Barta's rule for hard-core bosons on a strip of three triangles

The bonds ⟨ij⟩ are 1–2, 1–3, 2–3, 2–4, 3–4, 3–5, 4–5. N bosons, at most one to a site, have H = Σ [V nᵢnⱼ + t(bᵢ†bⱼ + bⱼ†bᵢ)]. Does Barta's rule, that E₀ ≥ min Hψ/ψ for positive ψ, apply to the lowest level E₀ of the sector named? Enclose that level.
  (a) N = 3; t = 1; V = 1; odd under the site swap (1 5)(2 4)
  (b) N = 3; t = 2 on 1–3, 3–5 and 1 elsewhere; V = 8 on 2–4 and 2 elsewhere; odd under the site swap (1 5)(2 4)
  (c) N = 3; t = 2; V = 3; odd under the site swap (1 5)(2 4)
  (d) N = 3; t = 1; V = −1; even under the site swap (1 5)(2 4)

Bounds are rounded outwards (lower ones down, upper ones up). Percentages come from the rounded numbers as printed.

(a) The amplitudes (with their weights) are ψ₁ on 11100 (2), ψ₂ on 11010 (2), ψ₃ on 11001 (2), ψ₄ on 10110 (2). Configurations unrelated to these vanish in this sector. The weight w counts the configurations that share an amplitude, up to a sign. H is symmetric for the squared norm Σ wψ², and ⟨H⟩ = Σ wψ(Hψ)/Σ wψ². Now
  (Hψ)₁ = 3ψ₁ + ψ₂ + ψ₃ + ψ₄
  (Hψ)₂ = ψ₁ + 2ψ₂ + ψ₃ + ψ₄
  (Hψ)₃ = ψ₁ + ψ₂ − ψ₄
  (Hψ)₄ = ψ₁ + ψ₂ − ψ₃ + 2ψ₄
The rule needs every off-diagonal element of H to be negative or zero. Around ψ₂ → ψ₁ → ψ₃ → ψ₂ the elements are 1, 1, 1. An odd number are positive, and changing the signs of amplitudes keeps the elements' product. So they cannot all be made negative, and the rule does not apply.

For an upper bound, ψ = (−2, −3, 8, 4) has Hψ = (3, 4, −9, −5) and ⟨H⟩ = (−12 − 24 − 144 − 40)/(8 + 18 + 128 + 32) = −110/93 ≤ −1.1827. Yet (3, 2, 1, 1) goes to (13, 9, 4, 6), from which the rule would give the false E₀ ≥ 4.

Making every off-diagonal element negative can only lower E₀, as replacing ψ by |ψ| shows, and then the rule holds. That matrix maps (5, 6, 11, 6) to (−8, −10, −17, −10), so E₀ ≥ −5/3 ≥ −1.6667. Completing squares keeps the signs:
  ⟨ψ|H + 4/3|ψ⟩ = (1/6)(3ψ₁ + 3ψ₂ + 4ψ₃ − 3ψ₄)² + (1/186)(3ψ₁ + 31ψ₂ + 21ψ₄)² + (1/6045)(147ψ₁ + 130ψ₄)² + (691/195)ψ₁² ≥ 0,
so E₀ ≥ −4/3.

Hence −1.3334 ≤ E₀ ≤ −1.1827, a gap of 6.9% of the trial energy's depth below the best unsymmetrized configuration (at 1). Numerically (uncertified) E₀ ≈ −1.1851, so the lower bound has 98% of the slack.

(b) Now
  (Hψ)₁ = 6ψ₁ + ψ₂ + 2ψ₃ + ψ₄
  (Hψ)₂ = ψ₁ + 10ψ₂ + ψ₃ + ψ₄
  (Hψ)₃ = 2ψ₁ + ψ₂ + ψ₃ − 2ψ₄
  (Hψ)₄ = ψ₁ + ψ₂ − 2ψ₃ + 4ψ₄
Around ψ₂ → ψ₁ → ψ₃ → ψ₂ the elements are 1, 2, 1, so again the rule does not apply.

For an upper bound, ψ = (−3, −1, 8, 4) has Hψ = (1, −1, −7, −4) and ⟨H⟩ = (−6 + 2 − 112 − 32)/(18 + 2 + 128 + 32) = −37/45 ≤ −0.8222. Yet (3, 3, 1, 1) goes to (24, 35, 8, 8), from which the rule would give the false E₀ ≥ 8.

With its off-diagonal elements made negative, H maps (5, 2, 11, 6) to (0, −2, −13, −5), so E₀ ≥ −13/11 ≥ −1.1819. Better,
  ⟨ψ|H + 1|ψ⟩ = (2ψ₁ + ψ₂ + 2ψ₃ − 2ψ₄)² + (2/5)(5ψ₁ + 3ψ₄)² + (4/15)(5ψ₂ + 3ψ₄)² + (43/3)ψ₂² ≥ 0,
so E₀ ≥ −1.

Hence −1 ≤ E₀ ≤ −0.8222, a gap of 6.3% of the trial energy's depth below the best unsymmetrized configuration (at 2). Numerically E₀ ≈ −0.8288, so the lower bound has 96% of the slack.

(c) Now
  (Hψ)₁ = 9ψ₁ + 2ψ₂ + 2ψ₃ + 2ψ₄
  (Hψ)₂ = 2ψ₁ + 6ψ₂ + 2ψ₃ + 2ψ₄
  (Hψ)₃ = 2ψ₁ + 2ψ₂ + ψ₃ − 2ψ₄
  (Hψ)₄ = 2ψ₁ + 2ψ₂ − 2ψ₃ + 6ψ₄
Around ψ₂ → ψ₁ → ψ₃ → ψ₂ the elements are 2, 2, 2, so again the rule does not apply.

For an upper bound, ψ = (−2, −3, 9, 4) has Hψ = (2, 4, −9, −4) and ⟨H⟩ = (−8 − 24 − 162 − 32)/(8 + 18 + 162 + 32) = −113/110 ≤ −1.0272. Yet (3, 3, 1, 1) goes to (37, 28, 11, 16), from which the rule would give the false E₀ ≥ 28/3.

With its off-diagonal elements made negative, H maps (3, 4, 8, 4) to (−5, −6, −14, −6), so E₀ ≥ −7/4 = −1.75. Better,
  ⟨ψ|H + 4/3|ψ⟩ = (2/21)(6ψ₁ + 6ψ₂ + 7ψ₃ − 6ψ₄)² + (4/1239)(3ψ₁ + 59ψ₂ + 39ψ₄)² + (32/6195)(39ψ₁ + 35ψ₄)² + (982/105)ψ₁² ≥ 0,
so E₀ ≥ −4/3.

Hence −1.3334 ≤ E₀ ≤ −1.0272, a gap of 7.6% of the trial energy's depth below the best unsymmetrized configuration (at 3). Numerically E₀ ≈ −1.0285, so the lower bound has over 99% of the slack.

(d) The amplitudes (with their weights) are ψ₁ on 11100 (2), ψ₂ on 11010 (2), ψ₃ on 11001 (2), ψ₄ on 10110 (2), ψ₅ on 10101 (1), ψ₆ on 01110 (1). Now
  (Hψ)₁ = −3ψ₁ + ψ₂ + ψ₃ + ψ₄
  (Hψ)₂ = ψ₁ − 2ψ₂ + ψ₃ + ψ₄ + ψ₆
  (Hψ)₃ = ψ₁ + ψ₂ + ψ₄ + ψ₅
  (Hψ)₄ = ψ₁ + ψ₂ + ψ₃ − 2ψ₄ + ψ₅ + ψ₆
  (Hψ)₅ = 2ψ₃ + 2ψ₄ − 2ψ₅
  (Hψ)₆ = 2ψ₂ + 2ψ₄ − 3ψ₆
Around ψ₂ → ψ₁ → ψ₃ → ψ₂ the elements are 1, 1, 1, so again the rule does not apply.

For an upper bound, ψ = (6, −4, 0, −7, 5, 12) has Hψ = (−29, 19, 0, 33, −24, −58) and ⟨H⟩ = (−348 − 152 − 462 − 120 − 696)/(72 + 32 + 98 + 25 + 144) = −254/53 ≤ −4.7924. Yet (1, 1, 3, 2, 2, 1) goes to (3, 5, 6, 4, 6, 3), from which the rule would give the false E₀ ≥ 2.

With its off-diagonal elements made negative, H maps (7, 8, 5, 9, 7, 11) to (−43, −48, −31, −56, −42, −67), so E₀ ≥ −56/9 ≥ −6.2223. Better,
  ⟨ψ|H + 24/5|ψ⟩ = (2/35)(5ψ₃ + 5ψ₄ + 7ψ₅)² + (1/45)(10ψ₂ + 10ψ₄ + 9ψ₆)² + (2/45)(9ψ₁ + 5ψ₂ + 5ψ₃ + 5ψ₄)² + (2/2295)(51ψ₂ + 20ψ₃ − 30ψ₄)² + (1/4760)(−5ψ₃ + 16ψ₄)² + (7243/1080)ψ₃² ≥ 0,
so E₀ ≥ −24/5.

Hence −4.8 ≤ E₀ ≤ −4.7924, a gap of 0.42% of the trial energy's depth below the best unsymmetrized configuration (at −3). Numerically E₀ ≈ −4.79323, so the lower bound has 89% of the slack.